The Ising ferromagnet in a field on a three-dimensional net with coordination 3, 4, 5 and 6, from its Lee–Yang zeros

The infinite net has sites A to E in each cell (r₁,r₂,r₃). The bonds are A–B, A–C, A–E(1,−1,0), B–B(0,0,1), B–D, B–E(1,−1,0), C–D, C–D(0,−1,0), C–E, D–E, E–E(0,0,1) and their translates, where a bare letter means cell 0. Relative to all spins up, each bond of unlike spins has weight u = e^(−2βJ) = 3/4, and each down spin z = e^(−2βh) = 2/3. Bound p = lim (ln Z)/N per site.

Bounds are rounded outwards (lower ones down, upper ones up), and the table's gaps come from the printed numbers.

By Lee and Yang all zeros lie at z = e^(iθ), so p is the mean of g(x) = ½ ln(1/9 + (2/3)x) over x = 2 − 2cos θ in [0, 4], and g's derivatives alternate in sign. The cluster expansion p = Σ bₖzᵏ gives cₖ = ⟨cos kθ⟩ = −k bₖ, and then ⟨x⟩ = 2 − 2c₁, ⟨x²⟩ = 6 − 8c₁ + 2c₂, and so on.

A cell has one site of coordination 3, two sites of coordination 4, one site of coordination 5 and one site of coordination 6, eleven bonds, two triangles and two four-rings. Expanding the density of down spins on Weitz's tree of self-avoiding walks gives, per cell of five sites:
5b₁ = u³ + 2u⁴ + u⁵ + u⁶, so c₁ ≈ −0.2940
5b₂ = u⁵ + (5/2)u⁶ + u⁷ − u⁸ − u⁹ − (5/2)u¹⁰ − u¹¹ − (3/2)u¹², so c₂ ≈ −0.1640
5b₃ = 2u⁷ + 5u⁸ + (7/3)u⁹ − 8u¹⁰ − 7u¹¹ − (4/3)u¹² − 5u¹³ − 3u¹⁴ + (16/3)u¹⁵ + 5u¹⁶ + 3u¹⁷ + (10/3)u¹⁸, so c₃ ≈ −0.08690
5b₄ = u⁸ + 5u⁹ + (21/2)u¹⁰ + u¹¹ − (111/4)u¹² − 23u¹³ + (5/2)u¹⁴ − 8u¹⁵ + (1/2)u¹⁶ + 27u¹⁷ + (69/2)u¹⁸ + 25u¹⁹ + (7/4)u²⁰ − 17u²¹ − (31/2)u²² − 10u²³ − (35/4)u²⁴, so c₄ ≈ −0.03580
5b₅ = 7u¹⁰ + 13u¹¹ + 11u¹² − 7u¹³ − 66u¹⁴ − (389/5)u¹⁵ − 4u¹⁶ + 11u¹⁷ + 47u¹⁸ + 150u¹⁹ + (767/5)u²⁰ + 83u²¹ − 57u²² − 199u²³ − 174u²⁴ − (369/5)u²⁵ + 4u²⁶ + 66u²⁷ + 54u²⁸ + 35u²⁹ + (126/5)u³⁰, so c₅ ≈ 0.002453
The next cₖ are about 0.0265, 0.0357, 0.0358, 0.0231.

For k = 0, 1, …, the moments mₖ = ⟨xᵏ⟩ begin 1, 26501/10240, then about 8.02395, 27.0256, 95.0620, 343.217. The means of (4 − x)xᵏ begin 14459/10240, then about 2.32800, 5.07020, 13.0404, 37.0311. These means, and the rules and series below, use the unrounded cₖ.

A Gauss, Radau or Lobatto rule replaces the spectrum by a few weighted nodes with the same moments up to order K, fixing none, one or both ends of x's range as nodes. The others are the roots of a polynomial that is orthogonal under the weight which vanishes at those ends. The rule integrates a Hermite interpolant of g, whose remainder has one sign, so rules with a node at 0 give lower bounds and the others upper bounds.
K = 1: Lobatto gives 0.3530 g(0) + 0.6470 g(4) ≈ −0.3878 + 0.3305, so p ≥ −0.058.
   Gauss gives g(2.588), so p ≤ 0.304.
K = 2: Radau gives 0.1653 g(0) + 0.8347 g(3.100) ≈ −0.182 + 0.325, so p ≥ 0.143.
   Radau gives 0.6005 g(1.649) + 0.3995 g(4) ≈ 0.0573 + 0.2041, so p ≤ 0.262.
K = 3: Lobatto gives 0.08577 g(0) + 0.5866 g(2.178) + 0.3276 g(4) ≈ −0.094 + 0.131 + 0.167, so p ≥ 0.204.
   Gauss, from the roots of x² − 4.720x + 4.191, gives 0.4029 g(1.186) + 0.5971 g(3.534) ≈ −0.021 + 0.270, so p ≤ 0.249.
K = 4: Radau, from the roots of x² − 5.2477x + 5.8274, gives 0.04642 g(0) + 0.4350 g(1.596) + 0.5186 g(3.652) ≈ −0.051 + 0.035 + 0.242, so p ≥ 0.226.
   Radau, from the roots of x² − 3.7996x + 2.6737, gives 0.2899 g(0.9326) + 0.4614 g(2.867) + 0.2487 g(4) ≈ −0.0451 + 0.1625 + 0.1270, so p ≤ 0.245.

Gaps are relative to the last row's midpoint, p ≈ 0.242.
K | p ≥ | p ≤ | gap/p
5 | 0.2352 | 0.2429 | 3.2%
6 | 0.2389 | 0.2423 | 1.4%
7 | 0.2405 | 0.2421 | 0.66%
8 | 0.24129 | 0.24191 | 0.26%
9 | 0.24159 | 0.24187 | 0.12%
These rules and 9 exact moments took 3 s. Up to K = 1 the lower rules don't beat the trivial p ≥ 0. The cluster expansion begins with about 0.1960 + 0.03644 + 0.008582 + 0.001768 ≈ 0.2428. Over a range of z, K = 8 gives:
z | p ≥ | p ≤
1/10 | 0.030249 | 0.030250
1/4 | 0.079108 | 0.079110
1/2 | 0.171469 | 0.171547
2/3 | 0.24129 | 0.24191
3/4 | 0.2783 | 0.2798
9/10 | 0.3465 | 0.3514

The magnetization is M = ⟨(5/9)/(1/9 + (2/3)x)⟩. That function's derivatives have the opposite signs, so the K = 9 rules swap sides and give 0.4088 ≤ M ≤ 0.4130. Using only |cₖ| ≤ 1 beyond order 9 would leave a gap of 0.0090 in p, 32 times the one in the row K = 9.